A donor with three different masses

The masses along x, y and z are 1, 1.25 and 10. In effective atomic units H = ½p_x² + 0.4p_y² + 0.05p_z² − 1/r. Enclose E, the lowest level with odd parity under x → −x, odd parity under y → −y and even parity under z → −z, in the 3D continuum.

Bounds are rounded outwards (lower ones down, upper ones up). Gaps and percentages come from the printed numbers.

Lowering every inverse mass to 0.1 leaves a Coulomb level with n = 3, so E ≥ −1/(2·0.1·3²) ≥ −0.55556. The kinetic energy contains 0.05(p_x² + p_y² + p_z²), 0.35(p_x² + p_y²) and 0.1p_x². Each can take part of the charge, as a Coulomb problem in 3, 2 and 1 dimensions with n ≥ 3, 5/2 and 1. Shares in the ratio 0.9 : 4.375 : 0.2 give E ≥ −1/10.95 ≥ −0.09133. From above, the trial function r² e^(−λr) with nℓ, abs(m) = 3d, 2 has ⟨H⟩ = (11/28)λ² − (1/3)λ, and λ = 0.42 gives E ≤ −0.0707.

To prove E ≥ ε, show that H − ε has no negative eigenvalue. For a share t of the kinetic energy, write H − ε = [t(p² + λ²)/2 − 1/r] + W. The bracket is diagonal in the Sturmians, which are Coulomb functions with the common exponent λ and ⟨1/r⟩ = 1. Its entries are tλn − 1, with n = radial nodes + ℓ + 1, so only the first few are negative. W is a sum of squares ‖Xψ‖². Projecting each Xψ on a few Sturmians can only lower it, and leaves a finite matrix (Bazley–Fox).

Take t = 0.1, λ = 1.7 and ε = −0.14451, so that W = 0.45p_x² + 0.35p_y² + 0.00001. Drop the last term, which is positive. Let c₁ to c₅ be ψ's coefficients on (nℓ, abs(m)) = (3d, 2), (4d, 2), (5d, 2), (5g, 4), (5g, 2). The bracket is nonnegative on all others, and on these it gives
  −0.49c₁² − 0.32c₂² − 0.15c₃² − 0.15c₄² − 0.15c₅².
Projected on n ≤ 4, the term in p_x² adds
  0.9180(c₁ + (√6/12)c₂ − (√21/42)c₃ − (5/8)c₄ + (5√7/56)c₅)²
  + 0.5738(c₂ + (√14/7)c₃ + (√6/12)c₄ − (√42/84)c₅)²
  + 0.3825(c₃)²
  + 0.3825(c₄)²
  + 0.3825(c₅)².
The term in p_y² adds
  0.7140(c₁ + (√6/12)c₂ − (√21/42)c₃ + (5/8)c₄ + (5√7/56)c₅)²
  + 0.4463(c₂ + (√14/7)c₃ − (√6/12)c₄ − (√42/84)c₅)²
  + 0.2975(c₃)²
  + 0.2975(c₄)²
  + 0.2975(c₅)².
The sum has the diagonal 1.14, 0.768, 0.841, 1.21, 0.627. Eliminating c₅ down to c₁ gives the pivots 0.627, 1.21, 0.829, 0.456, 0.509. With no negative pivots, E ≥ −0.14451.

Now every square is projected on n ≤ N + 1 and ℓ ≤ max ℓ + 1. The upper bound is Rayleigh–Ritz's on n ≤ N, with its own λ, and both are checked in interval arithmetic.
N | max ℓ | functions | λ | t | lower | upper | gap/binding | seconds, given λ
3 | 2 | 1 | 1.7 | 0.099 | −0.144 | −0.0704 | 0.96 | 0.02
4 | 3 | 2 | 1.5 | 0.096 | −0.109 | −0.0707 | 0.50 | 0.03
5 | 4 | 5 | 1.3 | 0.099 | −0.094 | −0.0754 | 0.24 | 0.02
7 | 6 | 14 | 1.3 | 0.097 | −0.0823 | −0.07651 | 0.075 | 0.02
9 | 8 | 30 | 1 | 0.099 | −0.07726 | −0.076867 | 0.0051 | 0.04
12 | 11 | 70 | 1 | 0.099 | −0.076982 | −0.076943 | 5.1e-4 | 0.03
16 | 12 | 154 | 1.2 | 0.099 | −0.0769670 | −0.0769602 | 8.8e-5 | 0.06
22 | 14 | 336 | 1.2 | 0.099 | −0.07696438 | −0.07696320 | 1.5e-5 | 0.2
30 | 17 | 672 | 1.2 | 0.099 | −0.07696400 | −0.07696377 | 3.0e-6 | 0.8
The binding energy obeys 0.07696377 ≤ −E ≤ 0.07696400, and relative gaps use its lower end. The earlier lower bounds fall short of the best upper one by 622% (heaviest mass), 19% (split charge) and 88% (the worked projection).

At N = 16 and ε = −0.0769670, W = 0.4505p_x² + 0.3505p_y² + 0.0005p_z² + 0.005687. Without the term in p_x², the bound is −0.19; without p_y², the bound is −0.161; without p_z², the bound is −0.077017.

Keeping only the lowest angular momenta, at N = 16 and the same λ, with t searched afresh:
max ℓ | its weight in ψ at N = 30 (uncertified) | lower | upper
2 | 0.8455 | none found | −0.0707
4 | 0.1282 | −0.0813 | −0.0754
6 | 0.0218 | −0.07747 | −0.07660
8 | 0.0037 | −0.077043 | −0.076883
10 | 6.4e-4 | −0.076979 | −0.076946

The best Ritz function's moments (uncertified), with the first trial's in brackets, are ⟨1/r⟩ ≈ 0.154 (0.140), ⟨x²⟩ ≈ 34.6 (34.0), ⟨y²⟩ ≈ 29.9 (34.0), ⟨z²⟩ ≈ 2.74 (11.3), ⟨p_x²⟩ ≈ 0.0752 (0.0756), ⟨p_y²⟩ ≈ 0.0862 (0.0756) and ⟨p_z²⟩ ≈ 0.0975 (0.0252).

Varying the mass along z:
mass along z | binding at least | at most
3 | 0.069828 | 0.069832
7 | 0.075117 | 0.075119
10 | 0.076963 | 0.076964
14 | 0.078512 | 0.078518

The sector's lowest level of H + gp_z² is concave in g, and its slope is the mean ⟨p_z²⟩. So the chords between lower bounds at ±g and E ≤ −0.07696377 enclose that mean.
g | lower at g | lower at −g | mean ≥ | ≤
0.01 | −0.07604717 | −0.07801289 | 0.091 | 0.105
0.002 | −0.07677140 | −0.07716181 | 0.0961 | 0.0991
0.0002 | −0.07694451 | −0.07698354 | 0.0963 | 0.0989